Delsarte–Yudin bounds for 24 particles on a circle with the flat-topped repulsion exp(−(r/1.2)⁴)

N = 24 classical particles lie on the unit circle in ℝ², and r is the chord between two. The energy E sums exp(−(r/1.2)⁴) over all 276 pairs, and E₀ is its minimum. Particles may coincide.

Bounds, including those on the energy's second difference in N, are rounded outwards (lower ones down, upper ones up). Gaps and the slack on the trial come from the printed bounds.

Write exp(−(r/1.2)⁴) as f(t), with t = x·y = 1 − r²/2. For a pair at the angle θ put P_k(t) = cos kθ. By the addition theorem, each structure factor S_k = 1 + (1/12) Σ_pairs P_k(t) is a sum of squares. For h = Σ c_k P_k,
E = 288 c₀ − 12 h(1) + Σ_pairs (f − h) + 12 Σ_(k≥1) c_k S_k,
so E₀ ≥ 288 c₀ − 12 h(1) if h ≤ f and c₁, c₂, … ≥ 0. Numerically f = 0.374 + 0.546 P₁ + 0.175 P₂ − 0.0347 P₃ − 0.0514 P₄ − 0.0138 P₅ + 0.00303 P₆ + … The negative P₃ term rules out h = f.

Linear programs find h, and interval arithmetic proves h ≤ f. The dual optimum (uncertified) gives a particle w partners at each contact point t, and its first negative S_k shows the least degree worth trying next.
degree | t (w) with w ≥ 0.01 | f(t) | lower bound | next S_k ≤ −0.002 (k ≤ 30) | seconds
1 | −0.043 (23) | 0.123 | 33.7 | S₂ = −22 | 0.04
2 | −1 (5.5), −0.075 (12.1), 1 (5.4) | 0.0004, 0.108, 1 | 80.636 | S₅ = −3.5 | 0.01
5 | −0.991 (5.9), −0.027 (11.9), 1 (5.2) | 0.0005, 0.131, 1 | 80.9053 | S₆ = −1.5 | 0.03
6 | −1 (6), 0 (12), 1 (5) | 0.0004, 0.145, 1 | 80.954078 | – | 0.04

The best of 300 descents puts the particles on 4 sites, to within r = 0.02: 4 sites holding 6. Pairs of sites lie at t = −1 (×2), 0 (×4). Its S_k start 0, 0, 0, 24, 0, 0. Its verified energy gives 80.954078 ≤ E₀ ≤ 80.954079. Random positions average 103.18, so the correlation energy (the amount that the upper bound saves) is 22.23. Relative to the correlation energy, the gap is 213% at degree 1, 1.4% at 2, 0.22% at 5 and under 0.0001% at 6.

A short certificate is exactly
h = 0.322745 + 0.48458 P₁ + 0.17273 P₂ + 0.01519 P₅ + 0.00474 P₆,
with h ≤ f proved on 15 subintervals. It has h(1) = 0.999985 against f(1) = 1, so E₀ ≥ 80.95074. Its slack on the trial is 0.00334. From unrounded values, the S_k supply under 0.1% of that. The table shares out the rest, assigning the trial's pairs to the nearest local minimum of f − h.
t | P₁, P₂, P₅, P₆ | f | h | pairs | share of slack
−1 | −1, 1, −1, 1 | 0.000446 | 0.000445 | 72 | 1.3%
−1×10⁻⁵ | −1×10⁻⁵, −1, −5×10⁻⁵, −1 | 0.145286 | 0.145269 | 144 | 71.7%
1 | 1, 1, 1, 1 | 1.000000 | 0.999985 | 60 | 27.0%

The same h gives E₀ ≥ 0.1613725N² − 0.4999925N for every N.
N | lower | trial's sites × occupancy | upper
22 | 67.104 | 2×6 + 2×5 | 67.412
23 | 73.866 | 3×6 + 1×5 | 74.101
24 | 80.95074 | 4×6 | 80.954079
25 | 88.358 | 1×7 + 3×6 | 88.610
26 | 96.088 | 2×7 + 2×6 | 96.396
With the best bounds for 24, this puts E₀(25) − 2E₀(24) + E₀(23) between 0.31 and 0.81.

Must particles come close? If all pairs have r ≥ r₀, h ≤ f is only needed there, and degree 30 gives E ≥ 80.9925 for r₀ = 0.02. That exceeds the upper bound, so every ground state has a pair with r < 0.02.